Ising model on the stuffed honeycomb lattice, with J₁, J₁′, J₂ and J₃

The infinite stuffed honeycomb lattice consists of the integer points (x, y), of type A where x − y is divisible by 3 and B elsewhere, with metric R² = x² + xy + y². Each site has a spin σ = ±1, and H = Σ J σᵢσⱼ, counting each pair once, with couplings labelled by symmetry class.

class | R² | example | pairs per site
1 | 1 | (0,0) to (1,0), A–B | 2
1′ | 1 | (1,0) to (0,1), B–B | 1
2 | 3 | (2,0) to (0,1), B–B | 2
3 | 4 | (0,0) to (2,0), A–B | 2

Bound the ground-state energy per site, E₀, for (J₁, J₁′, J₂, J₃) = (20, −19, 13, −2), (−3, −3, 2, 1), (3, 3, 1, 1), (−3, 2, 1, 1) and (2, 1, 1, −1).

With spatial averages C = ⟨σᵢσⱼ⟩, the energy per site is E = 2J₁C₁ + J₁′C₁′ + 2J₂C₂ + 2J₃C₃. An inequality that holds in every state of a small cluster can be averaged over all the cluster's symmetry images. That makes it a linear constraint on these moments in any configuration, periodic or not. Below, a, b, c, … are the values on a cluster's sites, in order, and brackets give the classes of their pairs. Each step adds a constraint that the last optimum violates, and minimizes E again. The steps were picked from a wider search, with the final certificate known.

For (20, −19, 13, −2), E = 40C₁ − 19C₁′ + 26C₂ − 4C₃. Term by term, E ≥ −89 at the moments (C₁, C₁′, C₂, C₃) = (−1, 1, −1, 1).
On the triangle a (−1,0), b (0,0), c (0,1) [ab, bc in class 1; ac in 2], ⟨(a+b+c)²⟩ = 3 + 4C₁ + 2C₂ ≥ 1, as the sum is odd, so L₁ = 1 + 2C₁ + C₂ ≥ 0. It was −2 at the last optimum; now linear programming gives E ≥ −49 at (0, 1, −1, 1).
On the triangle a (1,0), b (2,0), c (0,1) [ab, ac in 1′; bc in 2], (b+c−a)² ≥ 1 gives L₂ = 1 − 2C₁′ + C₂ ≥ 0. It was −2; now E ≥ −37 at (−1, 1, 1, 1).
On (0,0), (1,0), (2,0) [ab in 1; bc in 1′; ac in 3], (a+b−c)² ≥ 1 gives L₃ = 1 + C₁ − C₁′ − C₃ ≥ 0. It was −2; now E ≥ −30 at (0, 0, −1, 1).
On (2,0), (0,1), (1,2) [all pairs in class 2], (a+b+c)² ≥ 1 gives L₄ = 1 + 3C₂ ≥ 0. It was −2; now E ≥ −89/3 at (−1/3, 1/3, −1/3, 1/3).
The certificate is E + 89/3 = 18L₁ + (15/2)L₂ + 4L₃ + (1/6)L₄, in which no term is negative. From above, a search of periodic cells suggests σ = −1 only where 4x − y ≡ 0, 1, 2, 3, 5, 10 mod 12 (12-site cell). Per cell 16 of 24, 4 of 12, 16 of 24 and 8 of 24 pairs are antiparallel, which matches the optimum, so E₀ = −89/3.
Relative to the ordering energy (a uniformly random configuration’s energy minus this one’s), 89/3, the gap went 200%, 65%, 25%, 1.1%, 0, and dropping one constraint reopens it to 81% (L₁), 34% (L₂), 25% (L₃) or 1.1% (L₄). For general couplings the multipliers are J₁ + J₃ on L₁, (2J₃ − J₁′)/2 on L₂, −2J₃ on L₃ and (J₁′ + 4J₂ − 2J₁ − 4J₃)/6 on L₄. Varying J₁′ alone, the proof holds for −20 ≤ J₁′ ≤ −4. Below −20 the structure is beaten by σ = −1 on type A and σ = +1 on type B, with moments (−1, 1, 1, −1). Above −4 it is beaten by σ = −1 only where x + y ≡ 0 mod 2 (6-site cell), with moments (−1/3, −1/3, −1/3, 1).

For (−3, −3, 2, 1), E = −6C₁ − 3C₁′ + 4C₂ + 2C₃. With L₁ to L₄, E ≥ −31/3 at (1, 1/3, −1/3, −1).
On the sites of L₁, (a−b+c)² ≥ 1 gives L₅ = 1 − 2C₁ + C₂ ≥ 0. It was −4/3; now E ≥ −7 at (1, 1, 1, −1).
On the sites of L₃, (a−b+c)² ≥ 1 gives L₆ = 1 − C₁ − C₁′ + C₃ ≥ 0. It was −2; now E ≥ −5 at (1/3, 1/3, −1/3, −1/3).
The certificate is E + 5 = (1/2)L₂ + (1/2)L₄ + 2L₅ + 2L₆. Take σ = −1 only where y ≡ 0, 1 mod 4 (12-site cell). Per cell 8 of 24, 4 of 12, 16 of 24 and 16 of 24 pairs are antiparallel, which matches the optimum, so E₀ = −5.
Relative to the ordering energy, 5, the gap went 107%, 40%, 0, and dropping one constraint reopens it to 13% (L₂), 20% (L₄), 53% (L₅) or 40% (L₆). The simpler choice of σ = −1 only where x − y ≡ 0, 1, 5 mod 6 (6-site cell) has moments (1/3, −1/3, −1/3, −1), so the certificate's nonzero term is L₂ = 4/3, and it lies (1/2)·(4/3) = 2/3 above the lower bound.

For (3, 3, 1, 1), E = 6C₁ + 3C₁′ + 2C₂ + 2C₃. With L₁ to L₆, E ≥ −9 at (−1, −1, 1, −1).
On (0,0), (1,0), (0,1) [ab, ac in 1; bc in 1′], (a+b+c)² ≥ 1 gives L₇ = 1 + 2C₁ + C₁′ ≥ 0. It was −2; now E ≥ −17/3 at (−1/3, −1/3, −1/3, −1).
On (0,0), (2,0), (0,1) [ac in 1; bc in 2; ab in 3], (a+b+c)² ≥ 1 gives L₈ = 1 + C₁ + C₂ + C₃ ≥ 0. It was −2/3; now E ≥ −5 at (0, −1, −1/3, −2/3).
On the sites of L₂, (a+b+c)² ≥ 1 gives L₉ = 1 + 2C₁′ + C₂ ≥ 0. It was −4/3; now E ≥ −23/5 at (−1/5, −3/5, 1/5, −1).
On the sites of L₃, (a+b+c)² ≥ 1 gives L₁₀ = 1 + C₁ + C₁′ + C₃ ≥ 0. It was −4/5; now E ≥ −13/3 at (−1/3, −1/3, −1/3, −1/3).
On a (1,−1), b (0,0), c (1,0), d (2,0), e (0,1) [ab, bc, be in 1; ac, cd, ce in 1′; ad, ae, de in 2; bd in 3], ⟨(a+b+c+d+e)²⟩ = 5 + 6C₁ + 6C₁′ + 6C₂ + 2C₃ ≥ 1, so L₁₁ = 2 + 3C₁ + 3C₁′ + 3C₂ + C₃ ≥ 0. It was −4/3; now E ≥ −4 at (−1/2, 0, 0, −1/2).
The certificate is E + 4 = (7/4)L₇ + (5/4)L₈ + (1/2)L₁₀ + (1/4)L₁₁. Take σ = −1 only at (1,0), (0,1), (2,1), (3,1), (1,2), (1,3), with periods (2,2), (−2,4) (12-site 2×2 cell). Per cell 18 of 24, 6 of 12, 12 of 24 and 18 of 24 pairs are antiparallel, which matches the optimum, so E₀ = −4.
Relative to the ordering energy, 4, the gap went 125%, 42%, 25%, 15%, 8.3%, 0, and dropping one constraint reopens it to 25% (L₇), 8.3% (L₁₀) or 8.3% (L₁₁). Dropping just L₈ costs nothing. For general couplings the multipliers are (5J₁ − J₁′ − 2J₂ − 3J₃)/4 on L₇, (3J₁ − 3J₁′ + 2J₂ + 3J₃)/4 on L₈, (J₁′ + 3J₃ − J₁ − 2J₂)/2 on L₁₀ and (J₁′ + 2J₂ − J₁ − J₃)/4 on L₁₁. Varying J₁′ alone, the proof holds for 2 ≤ J₁′ ≤ 14/3. Below 2 the structure is beaten by σ = −1 on type A and σ = +1 on type B, with moments (−1, 1, 1, −1).

For (−3, 2, 1, 1), E = −6C₁ + 2C₁′ + 2C₂ + 2C₃. With L₁ to L₁₁, E ≥ −8 at (1, −1, 1, −1).
On the sites of L₇, (b+c−a)² ≥ 1 gives L₁₂ = 1 − 2C₁ + C₁′ ≥ 0. It was −2; now E ≥ −16/3 at (1/3, −1/3, −1/3, −1).
The certificate is E + 16/3 = (2/3)L₄ + (2/3)L₆ + (8/3)L₁₂ + (4/3)(1 + C₃). Take σ = −1 only where x − y ≡ 0, 1, 5 mod 6 (6-site cell). Per cell 4 of 12, 4 of 6, 8 of 12 and 12 of 12 pairs are antiparallel, which matches the optimum, so E₀ = −16/3.
Relative to the ordering energy, 16/3, the gap went 50%, 0, and dropping one constraint reopens it to 50% (L₁₂). Dropping just L₄ or L₆ costs nothing. As C₁ = 1/3 − (1/3)L₆ − (1/3)L₁₂ + (1/3)(1 + C₃), any configuration within ε of E₀ has 1/3 − (1/2)ε ≤ C₁ ≤ 1/3 + (1/4)ε.

For (2, 1, 1, −1), E = 4C₁ + C₁′ + 2C₂ − 2C₃. With L₁ to L₁₂, E ≥ −13/3 at (−1/3, −1/3, −1/3, 1).
The certificate is E + 13/3 = L₁ + (1/3)L₄ + L₇ + 2(1 − C₃). Take σ = −1 only where x + y ≡ 0 mod 2 (6-site cell). Per cell 8 of 12, 4 of 6, 8 of 12 and 0 of 12 pairs are antiparallel, which matches the optimum, so E₀ = −13/3.
Relative to the ordering energy, 13/3, dropping one constraint reopens the gap to 15% (L₇). Dropping just L₁ or L₄ costs nothing. As C₁′ = −1/3 − L₁ + (1/3)L₄ + L₇, any configuration within ε of E₀ has −1/3 − ε ≤ C₁′ ≤ −1/3 + ε.

The searches whose results were kept took 0.3 s.